Building Bazley's bound for ¹A₁, ³A₁ and ³B₂ in BeH₂⁴⁺ (equilateral triangle, R = 2 bohr)

Two electrons move in the continuum around fixed nuclei: Be, H(1) and H(2) form an equilateral triangle of side R, where R = 2. In atomic units Ĥ = h₁ + h₂ + 1/r₁₂, with h = −∇²/2 − 4/r_Be − 1/r_H(1) − 1/r_H(2). Energies omit the nuclear repulsion, 1/2 + 2·4/2 = 4.5. The point group is C2v, with Be at (0, 0, 0.58), H(1) at (0, 1.00, −1.15) and H(2) at (0, −1.00, −1.15). In each of the sectors ¹A₁ (totally symmetric), ³A₁ and ³B₂ (transforming like y), the levels are E₀ ≤ E₁ ≤ …, with each multiplet counted once. Which configurations carry the lower bound on E₀?

Bounds are rounded outwards (lower ones down, upper ones up). Gaps and percentages come from the printed numbers.

The states of h below −0.82 are counted by the eigenvalues above 1 of its Birman–Schwinger kernel. Expanding that in 1950 Sturmians, with a bound on the rest, shows that eigenvalue number 31 is at most 0.978, so there are only 30: 13×a₁ + 7×b₂ + 7×b₁ + 3×a₂. Gaussian orbitals |i⟩ approximate those, and 7×a₁ + 4×b₂ + 3×b₁ + a₂ more, marked °, allow for correlation. Bounds on their residuals prove h ≥ Σ eᵢ|i⟩⟨i| − 0.82(1 − P), where P projects on all 45. These are the main ones used below, with their radius about the centre of charge, their mean inverse distance from each kind of centre (which shows where they sit) and their e:

orbital | √⟨r²⟩ | ⟨1/r_Be⟩ | ⟨1/r_H(1)⟩ | e
1a₁ | 0.716 | 4.00 | 0.50 | −9.011
2a₁ | 1.27 | 0.89 | 0.82 | −3.470
1b₂ | 1.40 | 0.95 | 0.61 | −3.057
3a₁ | 1.8 | 1.04 | 0.38 | −2.747
2b₂ | 1.9 | 0.64 | 0.83 | −2.215
4a₁ | 1.9 | 0.73 | 0.75 | −2.201
5a₁ | 2.3 | 0.52 | 0.50 | −1.737
6a₁ | 2.5 | 0.49 | 0.43 | −1.660
3b₂ | 2.9 | 0.49 | 0.36 | −1.536
7a₁ | 3.4 | 0.50 | 0.27 | −1.392
8a₁ | 3.3 | 0.40 | 0.46 | −1.246
4b₂ | 2.9 | 0.43 | 0.44 | −1.221
7b₂ | 5.0 | 0.30 | 0.24 | −0.922
14a₁° | 2.9 | 0.70 | 0.64 | −0.694
8b₂° | 2.9 | 0.73 | 0.56 | −0.545
10b₂° | 2.7 | 0.74 | 0.70 | −0.243
17a₁° | 2.5 | 1.03 | 0.47 | −0.156
20a₁° | 0.99 | 6.17 | 0.49 | 5.559

Without repulsion a configuration has its bare energy, the sum of its e. A state with an electron outside P is only known to lie above −9.011 − 0.82 = −9.831, a ceiling on every bound from these orbitals. Bazley's projection restores part of the repulsion: by Cauchy–Schwarz, 1/r₁₂ is at least the operator that is (Q r₁₂ Q)⁻¹ on a set Q of configurations and 0 elsewhere, so that replacement lowers every level. A bound is set either by an eigenvalue of the matrix inside Q or by something left outside. Q starts from the lowest configuration. Each later step adds the lowest one outside if that holds the bound down, and otherwise the one that gains most at that step. The first few give a certificate: with their bare energies D on a diagonal and a rounded matrix M ≥ Q r₁₂ Q, completing squares in D + M⁻¹ − x leaves as many negative ones as there are eigenvalues below x. That is done with the exact M⁻¹ and shown rounded, without terms under 0.0005, and rounding M and x can leave it a little below the table's row for the same configurations. The conclusions use each table's last row, and not these short certificates.

¹A₁ has 20·21/2 (a₁⊗a₁) + 11·12/2 (b₂⊗b₂) + 10·11/2 (b₁⊗b₁) + 4·5/2 (a₂⊗a₂) = 341 configurations. From above, 128 correlated Gaussians give −15.6608, which leaves 2.3612 to recover from bare (1a₁)².

added to Q | its bare energy | bound set by | E₀ ≥ | recovered
(1a₁)² | −9.011 − 9.011 = −18.022 | Q's matrix | −16.193 | 77.5%
1a₁ 20a₁° | −9.011 + 5.559 = −3.452 | Q's matrix | −16.155 | 79.1%
1a₁ 3a₁ | −9.011 − 2.747 = −11.758 | Q's matrix | −16.114 | 80.8%
1a₁ 2a₁ | −9.011 − 3.470 = −12.481 | Q's matrix | −16.096 | 81.6%
1a₁ 4a₁ | −9.011 − 2.201 = −11.212 | Q's matrix | −16.083 | 82.1%
1a₁ 17a₁° | −9.011 − 0.156 = −9.167 | Q's matrix | −16.072 | 82.6%
1a₁ 7a₁ | −9.011 − 1.392 = −10.403 | Q's matrix | −16.058 | 83.2%
all 341 |  | Q's matrix | −15.830 | 92.8%

For the first three, with x = −16.12:

rows of M | rows of M⁻¹, to four decimals | diagonal of D + M⁻¹ − x
0.548  −0.090  −0.122 | 1.9166  0.2979  0.1923 | 0.0146
−0.090  0.643  −0.099 | 0.2979  1.6190  0.1436 | 14.2870
−0.122  −0.099  1.369 | 0.1923  0.1436  0.7580 | 5.1200

The quadratic form is about 14.287(v₂ + 0.021v₁ + 0.010v₃)² + 5.119(v₃ + 0.037v₁)² + 0.0013v₁². Outside Q nothing is below 1a₁ 2a₁ at −12.481, so E₀ ≥ −16.12, against the table's −16.114.

³A₁ has 20·19/2 (a₁⊗a₁) + 11·10/2 (b₂⊗b₂) + 10·9/2 (b₁⊗b₁) + 4·3/2 (a₂⊗a₂) = 296 configurations. From above, 256 correlated Gaussians give −11.7566, which leaves 0.7244 to recover from bare 1a₁ 2a₁.

added to Q | its bare energy | bound set by | E₀ ≥ | recovered
1a₁ 2a₁ | −9.011 − 3.470 = −12.481 | Q's matrix | −11.834 | 89.3%
1a₁ 4a₁ | −9.011 − 2.201 = −11.212 | Q's matrix | −11.812 | 92.4%
1a₁ 6a₁ | −9.011 − 1.660 = −10.671 | Q's matrix | −11.808 | 92.9%
2a₁ 3a₁ | −3.470 − 2.747 = −6.217 | Q's matrix | −11.805 | 93.3%
1a₁ 14a₁° | −9.011 − 0.694 = −9.705 | Q's matrix | −11.803 | 93.6%
1a₁ 8a₁ | −9.011 − 1.246 = −10.257 | Q's matrix | −11.800 | 94.0%
1a₁ 5a₁ | −9.011 − 1.737 = −10.748 | Q's matrix | −11.798 | 94.3%
all 296 |  | Q's matrix | −11.771 | 98.0%

For the first three, with x = −11.809:

rows of M | rows of M⁻¹, to four decimals | diagonal of D + M⁻¹ − x
1.545  −0.438  −0.188 | 0.6928  0.1428  0.0416 | 0.0208
−0.438  2.072  0.183 | 0.1428  0.5152  −0.0270 | 1.1122
−0.188  0.183  2.500 | 0.0416  −0.0270  0.4051 | 1.5431

The quadratic form is about 1.543(v₃ + 0.027v₁ − 0.017v₂)² + 1.112(v₂ + 0.129v₁)² + 0.0011v₁². Outside Q nothing is below 1a₁ 3a₁ at −11.758, so E₀ ≥ −11.809, against the table's −11.808.

³B₂ has 20·11 (a₁⊗b₂) + 10·4 (b₁⊗a₂) = 260 configurations. From above, 256 correlated Gaussians give −11.2787, which leaves 0.7893 to recover from bare 1a₁ 1b₂.

added to Q | its bare energy | bound set by | E₀ ≥ | recovered
1a₁ 1b₂ | −9.011 − 3.057 = −12.068 | Q's matrix | −11.358 | 90.0%
1a₁ 3b₂ | −9.011 − 1.536 = −10.547 | Q's matrix | −11.344 | 91.7%
1a₁ 2b₂ | −9.011 − 2.215 = −11.226 | Q's matrix | −11.338 | 92.5%
1a₁ 7b₂ | −9.011 − 0.922 = −9.933 | Q's matrix | −11.335 | 92.9%
1a₁ 10b₂° | −9.011 − 0.243 = −9.254 | Q's matrix | −11.329 | 93.6%
1a₁ 8b₂° | −9.011 − 0.545 = −9.556 | Q's matrix | −11.326 | 94.0%
1b₂ 3a₁ | −3.057 − 2.747 = −5.804 | Q's matrix | −11.323 | 94.4%
all 260 |  | Q's matrix | −11.294 | 98.1%

For the first three, with x = −11.339:

rows of M | rows of M⁻¹, to four decimals | diagonal of D + M⁻¹ − x
1.409  −0.332  −0.350 | 0.7627  0.0903  0.1277 | 0.0337
−0.332  2.692  0.079 | 0.0903  0.3826  0.0007 | 1.1746
−0.350  0.079  2.035 | 0.1277  0.0007  0.5133 | 0.6263

The quadratic form is about 1.175(v₂ + 0.077v₁ + 0.001v₃)² + 0.626(v₃ + 0.204v₁)² + 0.0008v₁². Outside Q nothing is below 1a₁ 4b₂ at −10.232, so E₀ ≥ −11.339, against the table's −11.338.

Taking out of the full Q every configuration with an orbital of one symmetry lowers the bounds by:

orbitals | ¹A₁ | ³A₁ | ³B₂
a₁ | 2.192 (to bare (1a₁)²) | 0.710 (to bare 1a₁ 2a₁) | 0.774 (to bare 1a₁ 1b₂)
b₂ | 0.035 | 0.004 | 0.774 (to bare 1a₁ 1b₂)
b₁ | 0.034 | 0.003 | 0.003
a₂ | under 0.001 | under 0.001 | 0.003

The full bounds took 35 s. In the vector that attains each (uncertified), the slack comes from the projected repulsion and from replacing h by e. Those two parts reach from the unrounded bound up to that vector's own true energy, and so need not add up to the gap to the Gaussians' upper bound. That gap is also given relative to the ionization energy (the ion's ground energy, from a separate trial function, less this level's upper bound: −9.002 + 15.660 = 6.658 for ¹A₁, −9.002 + 11.756 = 2.754 for ³A₁, −9.002 + 11.278 = 2.276 for ³B₂).

sector | leading weights | true − projected repulsion | ⟨h₁ + h₂⟩ − bare | gap
¹A₁ | (1a₁)² 0.988, 1a₁ 3a₁ 0.0036, 1a₁ 2a₁ 0.0029 | 2.2556 − 2.0954 = 0.1602 | 0.0228 | 0.1692 (2.5%)
³A₁ | 1a₁ 2a₁ 0.964, 1a₁ 4a₁ 0.026, 1a₁ 3a₁ 0.0042 | 0.6650 − 0.6622 = 0.0028 | 0.0119 | 0.0144 (0.52%)
³B₂ | 1a₁ 1b₂ 0.923, 1a₁ 2b₂ 0.061, 1a₁ 3b₂ 0.011 | 0.6987 − 0.6945 = 0.0042 | 0.0118 | 0.0153 (0.67%)